Blume–Capel model on the Shastry–Sutherland lattice, with J₁, J₂, J₃, J₅, h and D

The infinite Shastry–Sutherland lattice has sites (1,−2), (−2,−1), (2,1), (−1,2), repeated with periods (6,0) and (0,6), with metric R² = x² + y². Each site has a spin S = 0 or ±1, and H = Σ J SᵢSⱼ + Σ D Sᵢ² − Σ h Sᵢ, counting each pair once, with couplings labelled by symmetry class.

class | R² | example | pairs per site
1 | 8 | (4,−1) to (2,1) | 1/2
2 | 10 | (2,1) to (−1,2) | 2
3 | 20 | (−2,−1) to (2,1) | 1
5 | 34 | (1,−2) to (−4,1) | 2

Bound the ground-state energy per site, E₀, for (J₁, J₂, J₃, J₅, h, D) = (4, 2, −3, −1, 7, 1), (5, 4, 1, −1, 3, −1), (8, 1, 3, 3, 9, 7) and (−10, 1, 6, 5, 1, 2).

With spatial averages M = ⟨S⟩, Q = ⟨S²⟩ and C = ⟨SᵢSⱼ⟩, the energy per site is E = (1/2)J₁C₁ + 2J₂C₂ + J₃C₃ + 2J₅C₅ − hM + DQ. An inequality that holds in every state of a small cluster can be averaged over all the cluster's symmetry images. That makes it a linear constraint on these moments in any configuration, periodic or not. Below, a, b, c, … are the values on a cluster's sites, in order, and brackets give the classes of their pairs. Each step adds a constraint that the last optimum violates, and minimizes E again. The steps were picked from a wider search, with the final certificate known.

For (4, 2, −3, −1, 7, 1), E = −7M + Q + 2C₁ + 4C₂ − 3C₃ − 2C₅. Term by term, E ≥ −18 at the moments (M, Q, C₁, C₂, C₃, C₅) = (1, 0, −1, −1, 1, 1).
On the site a (2,1), the integer N = a has ⟨N⟩ = M and ⟨N²⟩ = Q, so N(N−1) ≥ 0 gives L₁ = −M + Q ≥ 0. It was −1 at the last optimum; now linear programming gives E ≥ −17 at (1, 1, −1, −1, 1, 1).
On (2,1), (−1,2) [in class 2], (a+b)(a+b−1) ≥ 0 gives L₂ = −M + Q + C₂ ≥ 0. It was −1; now E ≥ −13 at (1, 1, −1, 0, 1, 1).
On (4,−1), (2,1) [in class 1], (a+b)(a+b−1) ≥ 0 gives L₃ = −M + Q + C₁ ≥ 0. It was −1; now E ≥ −11 at (1, 1, 0, 0, 1, 1).
On the sites of L₃, (a+b−1)(a+b−2) ≥ 0 gives L₄ = 1 − 3M + Q + C₁ ≥ 0. It was −1; now E ≥ −21/2 at (1/2, 1, −1/2, −1/2, 1, 1).
On the sites of L₂, −a − b + ab ≥ −1 in all 3² states, so L₅ = 1 − 2M + C₂ ≥ 0. It was −1/2; now E ≥ −10 at (0, 1, −1, −1, 1, 1).
On the triangle a (−2,−1), b (2,1), c (1,4) [bc in class 2; ab in 3; ac in 5], −ab − ac + bc ≥ −1 in all 3³ states, so L₆ = 1 + C₂ − C₃ − C₅ ≥ 0. It was −2; now E ≥ −13/2 at (1/2, 1, −1/2, 0, 1, 0).
On the sites of L₃, −a − b + ab ≥ −1 in all 3² states, so L₇ = 1 − 2M + C₁ ≥ 0. It was −1/2; now E ≥ −6 at (1/2, 1/2, 0, 0, 1, 0).
On (−2,−1), (2,1) [in class 3], (a−b)(a−b−1) ≥ 0 gives L₈ = Q − C₃ ≥ 0. It was −1/2, but (0, 1, −1, −1, 1, −1) still reaches −6.
On a (4,−1), b (2,1), c (−1,2), d (1,4) [ab, cd in 1; bc, bd in 2; ac, ad in 5], N = a+b+c+d has ⟨N⟩ = 4M and ⟨N²⟩ = 4Q + 4C₁ + 4C₂ + 4C₅, so (N−1)(N−2) ≥ 0 gives L₉ = 1 − 6M + 2Q + 2C₁ + 2C₂ + 2C₅ ≥ 0. It was −3; now E ≥ −11/2 at (1/2, 1/2, 0, 0, 1/2, 1/2).
The certificate is E + 11/2 = (4/3)L₅ + (7/3)L₆ + (5/3)L₇ + (2/3)L₈ + (1/6)L₉, in which no term is negative. From above, a search of periodic cells suggests S = −1 where x + y ≡ 1, 11 mod 12; otherwise S = +1 (8-site cell). Per cell SᵢSⱼ sums to 0 over 4, 0 over 16, 8 over 8 and 0 over 16 pairs, and the moments are (1/2, 1, 0, 0, 1, 0), so E₀ = −11/2.
Relative to the ordering energy (a uniformly random configuration’s energy minus this one’s), 2/3 + 11/2 = 37/6, the gap went 203%, 186%, 122%, 89%, 81%, 73%, 16%, 8.1%, 8.1%, 0, and dropping one constraint reopens it to 16% (L₅), 73% (L₆), 10% (L₇), 4.1% (L₈) or 8.1% (L₉). The simpler choice of S = +1 everywhere has moments (1, 1, 1, 1, 1, 1), so the certificate's nonzero term is L₉ = 3, and it lies (1/6)·3 = 1/2 above the lower bound.

For (5, 4, 1, −1, 3, −1), E = −3M − Q + (5/2)C₁ + 8C₂ + C₃ − 2C₅. With L₁ to L₉, E ≥ −29/2 at (0, 1, −1, −1, −1, 1).
On (2,1), (−1,2), (1,4) [bc in 1; ab, ac in 2], ab + ac + bc ≥ −1 in all 3³ states, so L₁₀ = 1 + C₁ + 2C₂ ≥ 0. It was −2; now E ≥ −19/2 at (0, 1, 1, −1, −1, 1).
On (1,−2), (2,1), (−1,2) [ab, bc in 2; ac in 3], ab + ac + bc ≥ −1 in all 3³ states, so L₁₁ = 1 + 2C₂ + C₃ ≥ 0. It was −2; now E ≥ −47/6 at (1/3, 1, −1/3, −1/3, −1/3, 1).
On (4,−1), (−1,2), (1,4) [bc in 1; ab, ac in 5], −ab − ac + bc ≥ −1 in all 3³ states, so L₁₂ = 1 + C₁ − 2C₅ ≥ 0. It was −4/3; now E ≥ −27/4 at (1/4, 1, 0, −1/2, 0, 1/2).
On the square a (1,−2), b (−2,−1), c (2,1), d (−1,2), add these lines, whose means follow the arrows:
  −(a + b + c + d) → −4M
  ab + ac + bd + cd → 4C₂
  ad + bc → 2C₃
Over 3⁴ states the least sum is −2, so L₁₃ = 1 − 2M + 2C₂ + C₃ ≥ 0. It was −1/2; now E ≥ −6 at (0, 1, 0, −1/2, 0, 1/2).
The certificate is E + 6 = (3/4)L₆ + (15/8)L₁₀ + (1/4)L₁₁ + (5/8)L₁₂ + (3/2)L₁₃ + (1 − Q). Take S = −1 where y ≡ 1, 4, 8, 11 mod 12; otherwise S = +1 (8-site cell). Per cell SᵢSⱼ sums to 0 over 4, −8 over 16, 0 over 8 and 8 over 16 pairs, which matches the optimum, so E₀ = −6.
Relative to the ordering energy, −2/3 + 6 = 16/3, the gap went 159%, 66%, 34%, 14%, 0, and dropping one constraint reopens it to 28% (L₆), 44% (L₁₀), 9.4% (L₁₁), 17% (L₁₂) or 14% (L₁₃). For general couplings the multipliers are (2J₂ − J₁ − 2J₃ − 2J₅)/4 on L₆, (3J₁ + 2J₂ − 2J₃ + 6J₅)/8 on L₁₀, (2J₂ + 2J₃ − J₁ − 2J₅ − 2h)/4 on L₁₁, (J₁ − 2J₂ + 2J₃ − 6J₅)/8 on L₁₂, h/2 on L₁₃ and −D on (1 − Q). Varying h alone, the proof holds for 0 ≤ h ≤ 7/2. Above 7/2 the structure is beaten by S = −1 where y ≡ 1, 5 mod 9; otherwise S = +1 (12-site cell), with moments (1/3, 1, −1/3, −1/3, 1/3, 1/3).

For (8, 1, 3, 3, 9, 7), E = −9M + 7Q + 4C₁ + 2C₂ + 3C₃ + 6C₅. With L₁ to L₁₃, E ≥ −8 at (0, 0, 0, 1/2, −1, −1).
On the sites of L₈, (a+b)(a+b−1) ≥ 0 gives L₁₄ = −M + Q + C₃ ≥ 0. It was −1; now E ≥ −29/5 at (−2/5, 0, −2/5, −3/10, −2/5, −1).
On the sites of L₉, N = a+b+c+d has ⟨N⟩ = 4M and ⟨N²⟩ = 4Q + 4C₁ + 4C₂ + 4C₅, so N(N−1) ≥ 0 gives L₁₅ = −M + Q + C₁ + C₂ + C₅ ≥ 0. It was −13/10; now E ≥ −9/2 at (1/4, 1/4, 0, 1, 0, −1).
On a (1,−2), b (−2,−1), c (−4,1), d (2,1), e (−1,2), f (1,4), add:
  −a − 2(b + c + e + f) → −9M
  2(b² + e²) + a² + c² + d² + f² → 8Q
  2bc + ef → 3C₁
  2ce + df − ab − 2(ad + de) → −2C₂
  3ae + 2bd → 5C₃
  3bf + 2cf + ac → 6C₅
Over 3⁶ states the least sum is −1, so L₁₆ = 1 − 9M + 8Q + 3C₁ − 2C₂ + 5C₃ + 6C₅ ≥ 0. It was −29/4; now E ≥ −111/80 at (1/4, 39/80, 1, −19/80, −1/40, −1).
On the sites of L₁₆, add:
  −(a + d) − 4(c + e) − 5(b + f) → −20M
  3(b² + f²) + 2(c² + e²) + a² + d² → 12Q
  4(bc + ef) → 8C₁
  4(be + ce) + 2df − 2ad → 8C₂
  2(ae + bd) → 4C₃
  6bf + 4cf + 2ac → 12C₅
Over 3⁶ states the least sum is −2, so L₁₇ = 1 − 10M + 6Q + 4C₁ + 4C₂ + 2C₃ + 6C₅ ≥ 0. It was −63/40; now E ≥ −4/5 at (1/5, 1/5, 0, 1/10, 0, −1/10).
The certificate is E + 4/5 = (1/5)L₁₄ + (6/5)L₁₅ + (2/5)L₁₆ + (2/5)L₁₇. Take S = −1 where y ≡ 1, 2 mod 15; S = +1 for 4, 5, 13, 14; otherwise S = 0 (20-site cell). Per cell SᵢSⱼ sums to −4 over 10, 4 over 40, −8 over 20 and −4 over 40 pairs, and the moments are (1/5, 3/5, −2/5, 1/10, −2/5, −1/10), so E₀ = −4/5.
Relative to the ordering energy, 14/3 + 4/5 = 82/15, the gap went 132%, 91%, 68%, 11%, 0, and dropping one constraint reopens it to 1.4% (L₁₄), 20% (L₁₅), 49% (L₁₆) or 11% (L₁₇). The simpler choice of S = −1 where y ≡ 2 mod 9; S = +1 for 4, 7; otherwise S = 0 (12-site cell) has moments (1/6, 1/2, −1/3, 1/12, −1/3, −1/12), so the certificate's nonzero terms are L₁₆ = 1/6 and L₁₇ = 1/6, and it lies (2/5)·(1/6) + (2/5)·(1/6) = 2/15 above the lower bound.

For (−10, 1, 6, 5, 1, 2), E = −M + 2Q − 5C₁ + 2C₂ + 6C₃ + 10C₅. With L₁ to L₁₇, E ≥ −20 at (−1, 0, 1, 0, −1, −1).
On the sites of L₂, (a+b)(a+b+1) ≥ 0 gives L₁₈ = M + Q + C₂ ≥ 0. It was −1; now E ≥ −39/2 at (−1/2, 1/2, 1, 0, −1, −1).
On the sites of L₆, ab + ac + bc ≥ −1 in all 3³ states, so L₁₉ = 1 + C₂ + C₃ + C₅ ≥ 0. It was −1; now E ≥ −18 at (−1, 0, 1, 1, −1, −1).
On (4,−1), (2,1), (−1,2) [ab in 1; bc in 2; ac in 5], −ab + ac − bc ≥ −1 in all 3³ states, so L₂₀ = 1 − C₁ − C₂ + C₅ ≥ 0. It was −2; now E ≥ −31/3 at (0, 1/3, 1, −1/3, −1/3, −1/3).
On the sites of L₂₀, a² + b² − 2ab + ac − bc ≥ 0 in all 3³ states, so L₂₁ = 2Q − 2C₁ − C₂ + C₅ ≥ 0. It was −4/3; now E ≥ −529/57 at (16/57, 41/57, 25/57, −1/342, −74/171, −193/342).
On a (−1,−4), b (−2,−1), c (4,−1), d (−4,1), e (2,1), f (1,4), add:
  −(a + c + d + f) → −4M
  a² + b² + c² + d² + e² + f² → 6Q
  −2(bd + ce) → −4C₁
  3be → 3C₃
  2(ad + ae + bf + cf) → 8C₅
Over 3⁶ states the least sum is −3, so L₂₂ = 3 − 4M + 6Q − 4C₁ + 3C₃ + 8C₅ ≥ 0. It was −235/171; now E ≥ −55/6 at (1/6, 5/6, 2/3, 0, −2/3, −1/3).
On the sites of L₂₂, add:
  −(a + f) − 2(b + e) → −6M
  2(b² + e²) → 4Q
  −(bd + ce) → −2C₁
  2(ab + ef) → 4C₂
  5be → 5C₃
  2(ae + bf) → 4C₅
  af − cd → 0, in a further class 8, with R² = 68
Over 3⁶ states the least sum is −3, so L₂₃ = 3 − 6M + 4Q − 2C₁ + 4C₂ + 5C₃ + 4C₅ ≥ 0. It was −2/3; now E ≥ −73/8 at (1/8, 7/8, 3/4, −1/4, −1/4, −1/2).
The certificate is E + 73/8 = (3/16)L₁₃ + (85/16)L₁₉ + (13/4)L₂₀ + (11/16)L₂₁ + (1/16)L₂₂ + (1/16)L₂₃. Take S = 0 where x − y ≡ 1, 17 mod 24; S = −1 for 5, 9, 13, 19, 23; otherwise S = +1 (16-site cell). Per cell SᵢSⱼ sums to 6 over 8, −8 over 32, −4 over 16 and −16 over 32 pairs, which matches the optimum, so E₀ = −73/8.
Relative to the ordering energy, 4/3 + 73/8 = 251/24, the gap went 104%, 99%, 85%, 12%, 1.5%, 0.40%, 0, and dropping one constraint reopens it to 0.72% (L₁₃), 43% (L₁₉), 23% (L₂₀), 5.8% (L₂₁), 0.72% (L₂₂) or 0.40% (L₂₃). As C₁ = 3/4 − (5/8)L₁₃ − (3/8)L₁₉ − (1/2)L₂₀ − (5/8)L₂₁ + (1/8)L₂₂ + (1/8)L₂₃, any configuration within ε of E₀ has 3/4 − (10/3)ε ≤ C₁ ≤ 3/4 + 2ε.

The searches whose results were kept took 1 s.